Bounds from concavity in the Hubbard model on the frustrated diamond chain at n = 1

Spin-½ electrons move on an infinite one-dimensional lattice with sites A, B and C in each cell. Each cell's bonds, with the far end's cell offset in brackets, are of two types:
  α (sides): A–B, A–C, B–A(1), C–A(1), with t = 1
  β (short diagonals): B–C, with t = 0.3
Coordination numbers are 4 for A, and 3 for B and C.

  H = −Σ_bonds t T_ij + Σ_sites U d_i,

with T_ij = Σ_σ (c†_iσ c_jσ + h.c.), n_i = n_i↑ + n_i↓ and d_i = n_i↑ n_i↓. Here U = 8. There is n = 1 electron per site, and e is the ground-state energy per site. Let x = 0.3 be the hopping on the β bonds. What do energy bounds at other values of x prove about w = ⟨∂H/∂x⟩ per site, in any ground state at x = 0.3?

Bounds on e and w are rounded outwards (lower ones down, upper ones up). Gaps come from the printed numbers.

Here w = −(1/3)⟨T_ij on β bonds⟩, averaged over equivalent terms. The ground state at x = 0.3 is a trial state at any other x, so e(x) ≤ e(0.3) + (x − 0.3)w. A lower bound at a larger x therefore limits w from below, and one at a smaller x from above.

Lower bounds come from Anderson's argument. In a symmetry-averaged state equivalent terms have equal means, so one cell of H − μ Σ n_i has the same mean as any cluster operator h with the same total coefficient for each type of term. That mean is at least the lowest level of h over all particle numbers. The equivalent sites are B ~ C. The coefficients are optimized on the sites A0 B0 C0 A1, and then on A0 B0 C0 A1 B1 C1 A2 B2, there with T_ij and S_i·S_j allowed on further pairs (S_i the spin at i), in 49 s a point. Sites are named by position, so B1 is site B of cell 1. Upper bounds are from matrix-product states of bond dimension up to 56. The gap between the two is given relative to the energy that the upper bound gains over uncorrelated sites, filled at random so as to minimize just the on-site terms. These have energy 0.

At x = 0.3, with sites numbered from 1 as listed, the coefficients on four sites, at μ = 3.4, round to
  h = −4(T_12 + T_13 + T_24 + T_34)/4 − 0.3 T_23 + 8(d_1 + d_4)/2 + 16(d_2 + d_3)/2 − 3.4(n_1 + n_4)/2 − 6.8(n_2 + n_3)/2.
With 0, 1, 2, … electrons the lowest levels are about 0.00, −4.94, −9.00, −10.50, −11.835, −9.90, −7.02, −1.94, 3.60. The proved minimum gives e ≥ [−11.8347 + 3.4 × 3]/3 = −0.5449.

At x = 0.6, the coefficients on four sites, at μ = 2.8, round to
  h = −4(T_12 + T_13 + T_24 + T_34)/4 − 0.6 T_23 + 8(d_1 + d_4)/2 + 16(d_2 + d_3)/2 − 2.8(n_1 + n_4)/2 − 5.6(n_2 + n_3)/2.
The levels are about 0.00, −4.64, −8.28, −9.29, −10.035, −7.80, −4.44, 1.36, 7.20. The proved minimum gives e ≥ [−10.0347 + 2.8 × 3]/3 = −0.5449.

The table's other lower bounds, including all those on 8 sites, come from separate certificates that are not shown. Unless stated otherwise, what follows uses the better lower bound in each row.
x | lower bound, 4 sites | lower bound, 8 sites | upper bound | gap
0 | −0.5449 | −0.3833 | – | –
0.075 | −0.5449 | −0.3833 | – | –
0.15 | −0.5449 | −0.3834 | −0.3722 | 3.0%
0.225 | −0.5449 | −0.3835 | – | –
0.3 | −0.5449 | −0.3837 | −0.3725 | 3.0%
0.45 | −0.5449 | −0.3841 | – | –
0.6 | −0.5449 | −0.3848 | −0.3735 | 3.0%
0.9 | −0.5450 | −0.3873 | – | –
1.2 | −0.5472 | −0.4275 | – | –

The chords from x = 0.3 are:
  to 0: w ≤ (−0.3725 + 0.3833)/0.3 ≤ 0.036
  to 0.075: w ≤ (−0.3725 + 0.3833)/0.225 ≤ 0.048
  to 0.15: w ≤ (−0.3725 + 0.3834)/0.15 ≤ 0.073
  to 0.225: w ≤ (−0.3725 + 0.3835)/0.075 ≤ 0.147
  to 0.45: w ≥ (−0.3841 + 0.3725)/0.15 ≥ −0.078
  to 0.6: w ≥ (−0.3848 + 0.3725)/0.3 ≥ −0.041
  to 0.9: w ≥ (−0.3873 + 0.3725)/0.6 ≥ −0.025
  to 1.2: w ≥ (−0.4275 + 0.3725)/0.9 ≥ −0.062
So −0.025 ≤ w ≤ 0.036, from x = 0.9 and 0. The trial state has −0.002 (uncertified). With four sites the range is −0.195 to 0.575. The short chord to 0.45 is not the best, and over so small a step the gap 0.0112 amounts to 0.075 in w.

At x = 0.15 the best chords go to 0.9 and 0: w ≥ (−0.3873 + 0.3722)/0.75 ≥ −0.021 and w ≤ (−0.3722 + 0.3833)/0.15 ≤ 0.074, against −0.001 in the trial state.
At x = 0.6 the best chords go to 0.9 and 0: w ≥ (−0.3873 + 0.3735)/0.3 ≥ −0.046 and w ≤ (−0.3735 + 0.3833)/0.6 ≤ 0.017, against −0.005 in the trial state.
These two ranges overlap, so they do not prove that w changes at all. Concavity also fills in the table: e(0.375) is at least the average of −0.3837 and −0.3841, so at least −0.3839, and at most −0.3725 + 0.075 × (0.036) ≤ −0.3698.